Anticommuting sets for ten Majorana fermions with nine couplings

The γᵢ are Hermitian, with γᵢγⱼ + γⱼγᵢ = 2δᵢⱼ, and act on 32 states, of both fermion parities. A string is a Hermitian product such as iγ₁γ₂, and squares to 1. Enclose the lowest eigenvalue E₀ of
  (a) H = −2iγ₂γ₃ − 2iγ₄γ₆ + γ₁γ₂γ₃γ₇ − 3γ₁γ₄γ₆γ₇ − 3γ₁γ₄γ₉γ₁₀ + 3γ₁γ₇γ₈γ₁₀ − γ₂γ₃γ₈γ₁₀ + 3γ₂γ₄γ₆γ₇ + γ₃γ₅γ₆γ₁₀
  (b) H = 3iγ₂γ₃ + 2iγ₄γ₆ + 3γ₁γ₂γ₃γ₇ + 3γ₁γ₄γ₆γ₇ + 2γ₁γ₄γ₉γ₁₀ + 3γ₁γ₇γ₈γ₁₀ + γ₂γ₃γ₈γ₁₀ − 2γ₂γ₄γ₆γ₇ + 3γ₃γ₅γ₆γ₁₀

Bounds are rounded outwards (lower ones down, upper ones up). Percentages come from the rounded numbers as printed.

(a) Giving each term its own lowest eigenvalue, E₀ ≥ −19. These terms anticommute:
  iγ₂γ₃ with γ₂γ₄γ₆γ₇, γ₃γ₅γ₆γ₁₀
  iγ₄γ₆ with γ₁γ₄γ₉γ₁₀, γ₃γ₅γ₆γ₁₀
  γ₁γ₂γ₃γ₇ with γ₁γ₄γ₉γ₁₀, γ₃γ₅γ₆γ₁₀
  γ₁γ₄γ₆γ₇ with γ₂γ₄γ₆γ₇, γ₃γ₅γ₆γ₁₀
  γ₁γ₄γ₉γ₁₀ with γ₂γ₃γ₈γ₁₀, γ₂γ₄γ₆γ₇, γ₃γ₅γ₆γ₁₀
  γ₁γ₇γ₈γ₁₀ with γ₂γ₄γ₆γ₇, γ₃γ₅γ₆γ₁₀
  γ₂γ₃γ₈γ₁₀ with γ₂γ₄γ₆γ₇
  γ₂γ₄γ₆γ₇ with γ₃γ₅γ₆γ₁₀
A sum Σ aP of mutually anticommuting strings squares to Σ a², so it is at least −√(Σ a²). Splitting the terms into such groups,
  −2iγ₄γ₆ − 3γ₁γ₄γ₉γ₁₀ ≥ −√(4 + 9) = −√13
  3γ₂γ₄γ₆γ₇ + γ₃γ₅γ₆γ₁₀ + 3γ₁γ₇γ₈γ₁₀ ≥ −√(9 + 1 + 9) = −√19
  −2iγ₂γ₃ + γ₁γ₂γ₃γ₇ − 3γ₁γ₄γ₆γ₇ − γ₂γ₃γ₈γ₁₀ ≥ −7 (term by term)
and E₀ ≥ −7 − √13 − √19 ≥ −14.9645.

Putting a = ⟨P⟩ gives Σ⟨P⟩² ≤ 1 on any such set. These inequalities can be added with weights, even where the sets overlap. The weighted sets
  3 × {iγ₂γ₃, γ₂γ₄γ₆γ₇, γ₃γ₅γ₆γ₁₀}
  5 × {γ₁γ₄γ₆γ₇, γ₂γ₄γ₆γ₇, γ₃γ₅γ₆γ₁₀}
  5 × {γ₁γ₇γ₈γ₁₀, γ₂γ₄γ₆γ₇, γ₃γ₅γ₆γ₁₀}
  4 × {iγ₄γ₆, γ₁γ₄γ₉γ₁₀, γ₃γ₅γ₆γ₁₀}
  2 × {γ₁γ₂γ₃γ₇, γ₁γ₄γ₉γ₁₀, γ₃γ₅γ₆γ₁₀}
  2 × {γ₁γ₄γ₉γ₁₀, γ₂γ₃γ₈γ₁₀, γ₂γ₄γ₆γ₇}
add up to 3⟨iγ₂γ₃⟩² + 4⟨iγ₄γ₆⟩² + 2⟨γ₁γ₂γ₃γ₇⟩² + 5⟨γ₁γ₄γ₆γ₇⟩² + 8⟨γ₁γ₄γ₉γ₁₀⟩² + 5⟨γ₁γ₇γ₈γ₁₀⟩² + 2⟨γ₂γ₃γ₈γ₁₀⟩² + 15⟨γ₂γ₄γ₆γ₇⟩² + 19⟨γ₃γ₅γ₆γ₁₀⟩² ≤ 21. By Cauchy–Schwarz, with each squared coupling divided by its coefficient in that sum,
  ⟨H⟩² ≤ 21·(4/3 + 4/4 + 1/2 + 9/5 + 9/8 + 9/5 + 1/2 + 9/15 + 1/19) = 139027/760,
so E₀ ≥ −13.5252.

For an upper bound, start from the uniform mixture with iγ₂γ₃ = γ₁γ₄γ₆γ₇ = γ₁γ₄γ₉γ₁₀ = 1, γ₁γ₇γ₈γ₁₀ = −1. With c = cos θ and s = sin θ, U = exp(iθG/2) has U†PU = cP + i·sPG if P anticommutes with G. Apply U in turn for
  G = γ₁γ₆γ₉γ₁₀, c₁ = 4/5, s₁ = −3/5
  G = iγ₁γ₂, c₂ = 24/25, s₂ = −7/25
Only products of the fixed strings have nonzero means in the starting state, so ⟨iγ₂γ₃⟩ = ⟨γ₁γ₄γ₆γ₇⟩ = c₂ = 24/25, ⟨iγ₄γ₆⟩ = ⟨γ₁γ₂γ₃γ₇⟩ = −s₁ = 3/5, ⟨γ₁γ₄γ₉γ₁₀⟩ = c₁c₂ = 96/125, ⟨γ₁γ₇γ₈γ₁₀⟩ = −c₂ = −24/25, ⟨γ₂γ₃γ₈γ₁₀⟩ = −s₁c₂ = 72/125, ⟨γ₂γ₄γ₆γ₇⟩ = s₂ = −7/25, ⟨γ₃γ₅γ₆γ₁₀⟩ = 0. This gives ⟨H⟩ = −2·(24/25) − 2·(3/5) + 3/5 − 3·(24/25) − 3·(96/125) + 3·(−24/25) − 72/125 + 3·(−7/25) = −12.

Hence −13.5252 ≤ E₀ ≤ −12, a gap of 13% of the trial energy's depth below the spectrum's mean (at 0). Numerically (uncertified) E₀ ≈ −12.0524, so the lower bound has 97% of the slack.

(b) Term by term, E₀ ≥ −22. Grouping the terms,
  3γ₁γ₂γ₃γ₇ + 3γ₃γ₅γ₆γ₁₀ + 2γ₁γ₄γ₉γ₁₀ ≥ −√(9 + 9 + 4) = −√22
  −2γ₂γ₄γ₆γ₇ + 3γ₁γ₇γ₈γ₁₀ ≥ −√(4 + 9) = −√13
  3iγ₂γ₃ + 2iγ₄γ₆ + 3γ₁γ₄γ₆γ₇ + γ₂γ₃γ₈γ₁₀ ≥ −9 (term by term)
and E₀ ≥ −9 − √13 − √22 ≥ −17.2960.

The weighted sets
  3 × {iγ₂γ₃, γ₂γ₄γ₆γ₇, γ₃γ₅γ₆γ₁₀}
  3 × {γ₁γ₄γ₆γ₇, γ₂γ₄γ₆γ₇, γ₃γ₅γ₆γ₁₀}
  3 × {γ₁γ₇γ₈γ₁₀, γ₂γ₄γ₆γ₇, γ₃γ₅γ₆γ₁₀}
  2 × {iγ₄γ₆, γ₁γ₄γ₉γ₁₀, γ₃γ₅γ₆γ₁₀}
  3 × {γ₁γ₂γ₃γ₇, γ₁γ₄γ₉γ₁₀, γ₃γ₅γ₆γ₁₀}
  1 × {γ₁γ₄γ₉γ₁₀, γ₂γ₃γ₈γ₁₀, γ₂γ₄γ₆γ₇}
add up to 3⟨iγ₂γ₃⟩² + 2⟨iγ₄γ₆⟩² + 3⟨γ₁γ₂γ₃γ₇⟩² + 3⟨γ₁γ₄γ₆γ₇⟩² + 6⟨γ₁γ₄γ₉γ₁₀⟩² + 3⟨γ₁γ₇γ₈γ₁₀⟩² + ⟨γ₂γ₃γ₈γ₁₀⟩² + 10⟨γ₂γ₄γ₆γ₇⟩² + 14⟨γ₃γ₅γ₆γ₁₀⟩² ≤ 15. By Cauchy–Schwarz,
  ⟨H⟩² ≤ 15·(9/3 + 4/2 + 9/3 + 9/3 + 4/6 + 9/3 + 1 + 4/10 + 9/14) = 3509/14,
so E₀ ≥ −15.8318.

For an upper bound, start from the uniform mixture with iγ₂γ₃ = iγ₄γ₆ = iγ₁γ₇ = iγ₈γ₁₀ = −1. Apply U in turn for
  G = γ₁γ₆γ₉γ₁₀, c₁ = 24/25, s₁ = 7/25
  G = γ₂γ₅γ₆γ₁₀, c₂ = 40/41, s₂ = −9/41
  G = iγ₁γ₂, c₃ = 40/41, s₃ = −9/41
Then ⟨iγ₂γ₃⟩ = ⟨γ₁γ₄γ₆γ₇⟩ = ⟨γ₁γ₇γ₈γ₁₀⟩ = −c₂c₃ = −1600/1681, ⟨iγ₄γ₆⟩ = ⟨γ₁γ₂γ₃γ₇⟩ = −c₁c₂ = −192/205, ⟨γ₁γ₄γ₉γ₁₀⟩ = −s₁c₂c₃ = −448/1681, ⟨γ₂γ₃γ₈γ₁₀⟩ = −c₁c₃ = −192/205, ⟨γ₂γ₄γ₆γ₇⟩ = −c₂s₃ = 360/1681, ⟨γ₃γ₅γ₆γ₁₀⟩ = s₂ = −9/41. This gives ⟨H⟩ = 3·(−1600/1681) + 2·(−192/205) + 3·(−192/205) + 3·(−1600/1681) + 2·(−448/1681) + 3·(−1600/1681) − 192/205 − 2·(360/1681) + 3·(−9/41) ≤ −15.8057.

Hence −15.8318 ≤ E₀ ≤ −15.8057, a gap of 0.17% of the trial energy's depth below the spectrum's mean (at 0). Numerically E₀ ≈ −15.8208, so the upper bound has 58% of the slack.